When does a Dirac level dive? Critical couplings of the softened Coulomb field 1/(0.1 + √(r² + 0.01)) in two dimensions

In the continuum in two dimensions (ħ = c = 1, unit mass), the radial Dirac equations are G′ + κG/r = (1 + E − V)F and F′ − κF/r = (1 − E + V)G. Here V = −ζf, with f = 1/(0.1 + √(r² + 0.01)). For κ = −1/2, 1/2 and −3/2, bound the ζ at which the lowest level reaches the lower continuum, E = −1. Errors are relative to that ζ.

Bounds are rounded outwards (lower ones down, upper ones up). Errors come from the printed numbers.

At E = −1, eliminating F leaves the form ∫[(G′ + κG/r)²/(ζf) + (2 − ζf)G²] dr, which is positive until the level dives. Completing the square with any y(r) gives ζ ≥ inf L, where L = (2 + y′ − 2κy/r)/((1 + y²)f). Setting the form to zero for a trial G, with averages in G², gives ζ ≤ (1 + √(1 + PK))/P, with P = ⟨f⟩ and K = ⟨(G′/G + κ/r)²/f⟩. From a simple start, and with coefficients from convex optimization, each step adds the term that does best and can be rounded and proved in interval arithmetic, with near ties going to the shorter formula. A few of the others, picked by rank, are compared with it, using unrounded and uncertified optima. The tables give L at a few radii, the lower bound's error, and the time to round and prove it. Errors are measured from the middle of a validated node count's interval.

Take κ = −1/2.
1. With y = 0.6, L = (2 + 0.6/r)/(1.36f) ≥ 1.18, tightest at r ≈ 0.22.
2. Adding ln(1 + 5r) removes 97% of the error. That gain would be 98% as large with r/(0.5 + r) and 45% with r/(0.01 + r²). The constant drops out. With y = 0.715 ln(1 + 5r), y′ + y/r = 0.715(ln(1 + 5r)/r + 5/(1 + 5r)) and L ≥ 1.619, tightest at r ≈ 0.12 and 0.83.
3. Adding r/(1 + r²) removes 38% of the error. That gain would be 85% as large with r e^(−20r) and under 1% with a constant. With y = 0.77 ln(1 + 5r) − 0.168r/(1 + r²), y′ + y/r = 0.77(ln(1 + 5r)/r + 5/(1 + 5r)) − 0.336/(1 + r²)² and L ≥ 1.6239, tightest at r ≈ 0.16 and 1.1.
4. Adding r e^(−20r) removes 78% of the error. That gain would be 79% as large with r/(0.0025 + r²) and 2.9% with r/√(0.0025 + r²). With y = 0.755 ln(1 + 5r) − 0.137r/(1 + r²) − 0.56r e^(−20r), y′ + y/r = 0.755(ln(1 + 5r)/r + 5/(1 + 5r)) − 0.274/(1 + r²)² + 1.12(10r − 1)e^(−20r) and L ≥ 1.6301, tightest at r ≈ 0.20 and 0.60.
A node count gives 1.63183 < ζ < 1.63184.
step | L(0.03) | L(0.12) | L(0.3) | L(0.68) | L(2) | error | time
1 | 3.31 | 1.32 | 1.22 | 1.67 | 3.56 | 28% | 10 ms
2 | 1.708 | 1.619 | 1.635 | 1.621 | 1.698 | 0.79% | 30 ms
3 | 1.739 | 1.6275 | 1.6273 | 1.6252 | 1.6453 | 0.49% | 60 ms
4 | 1.6409 | 1.6311 | 1.6304 | 1.6302 | 1.6674 | 0.11% | 0.2 s
G = √r e^(−2.3r) has P ≈ 2.30105 and K = ⟨2.3²/f⟩ ≈ 2.92523, so ζ ≤ 1.643 (0.68%).

Take κ = 1/2.
1. With y = −0.6, L = (2 + 0.6/r)/(1.36f) ≥ 1.18, tightest at r ≈ 0.22.
2. Adding 1/√r removes 91% of the error. That gain would be 93% as large with 1/(0.1 + r). With y = 1.2 − 0.913/√r, y′ − y/r = −1.2/r + 1.3695/r^(3/2) and L ≥ 2.085, tightest at r ≈ 0.11 and 0.62.
3. Adding r/(0.1 + r) removes 69% of the error. That gain would be 95% as large with e^(−5r). With y = 7.3 − 2.026/√r − 5.444r/(0.1 + r), y′ − y/r = −7.3/r + 3.039/r^(3/2) + 5.444r/(0.1 + r)² and L ≥ 2.146, tightest at r ≈ 0.064 and 0.48.
A node count gives 2.17354 < ζ < 2.17355.
step | L(0.03) | L(0.12) | L(0.3) | L(0.69) | L(2) | error | time
1 | 3.31 | 1.32 | 1.22 | 1.68 | 3.56 | 46% | 10 ms
2 | 2.623 | 2.088 | 2.165 | 2.092 | 3.030 | 4.1% | 0.1 s
3 | 2.190 | 2.153 | 2.151 | 2.161 | 2.715 | 1.3% | 0.2 s
G = r^(3/2) e^(−3.6r) has P ≈ 1.75781 and K = ⟨(2/r − 3.6)²/f⟩ ≈ 4.16999, so ζ ≤ 2.211 (1.7%). G = r² e^(−6.5√r) has P ≈ 1.68089 and K = ⟨(2.5/r − 3.25/√r)²/f⟩ ≈ 3.62739, so ζ ≤ 2.1799 (0.29%).

Take κ = −3/2.
1. With y = 0.8, L = (2 + 2.4/r)/(1.64f) ≥ 2.49, tightest at r ≈ 0.39.
2. Adding ln(1 + 5r) removes 97% of the error. That gain would be 96% as large with r/(0.5 + r). With y = 0.07 + 0.604 ln(1 + 5r), y′ + 3y/r = 0.21/r + 1.812 ln(1 + 5r)/r + 3.02/(1 + 5r) and L ≥ 2.828, tightest at r ≈ 0.24 and 0.89.
3. Adding r e^(−5r) removes 72% of the error. That gain would be 88% as large with r/√(1 + r²). The constant drops out. With y = 0.6426 ln(1 + 5r) + 0.43r e^(−5r), y′ + 3y/r = 0.6426(3 ln(1 + 5r)/r + 5/(1 + 5r)) + 0.43(4 − 5r)e^(−5r) and L ≥ 2.836, tightest at r ≈ 0.26 and 1.1.
A node count gives 2.83907 < ζ < 2.83908.
step | L(0.09) | L(0.23) | L(0.45) | L(0.83) | L(2) | error | time
1 | 4.10 | 2.66 | 2.51 | 2.79 | 4.10 | 12% | 10 ms
2 | 2.999 | 2.829 | 2.834 | 2.829 | 2.896 | 0.39% | 40 ms
3 | 2.8836 | 2.8363 | 2.8372 | 2.8372 | 2.8681 | 0.11% | 0.1 s
G = r^(3/2) e^(−3.7r) has P ≈ 1.79303 and K = ⟨3.7²/f⟩ ≈ 8.93117, so ζ ≤ 2.859 (0.70%). G = r^(5/2) e^(−8.2√r) has P ≈ 1.76615 and K = ⟨(1/r − 4.1/√r)²/f⟩ ≈ 8.57307, so ζ ≤ 2.8410 (0.068%).

The local and trial bounds alone prove that κ = −1/2 dives before κ = 1/2, and prove that κ = 1/2 dives before κ = −3/2.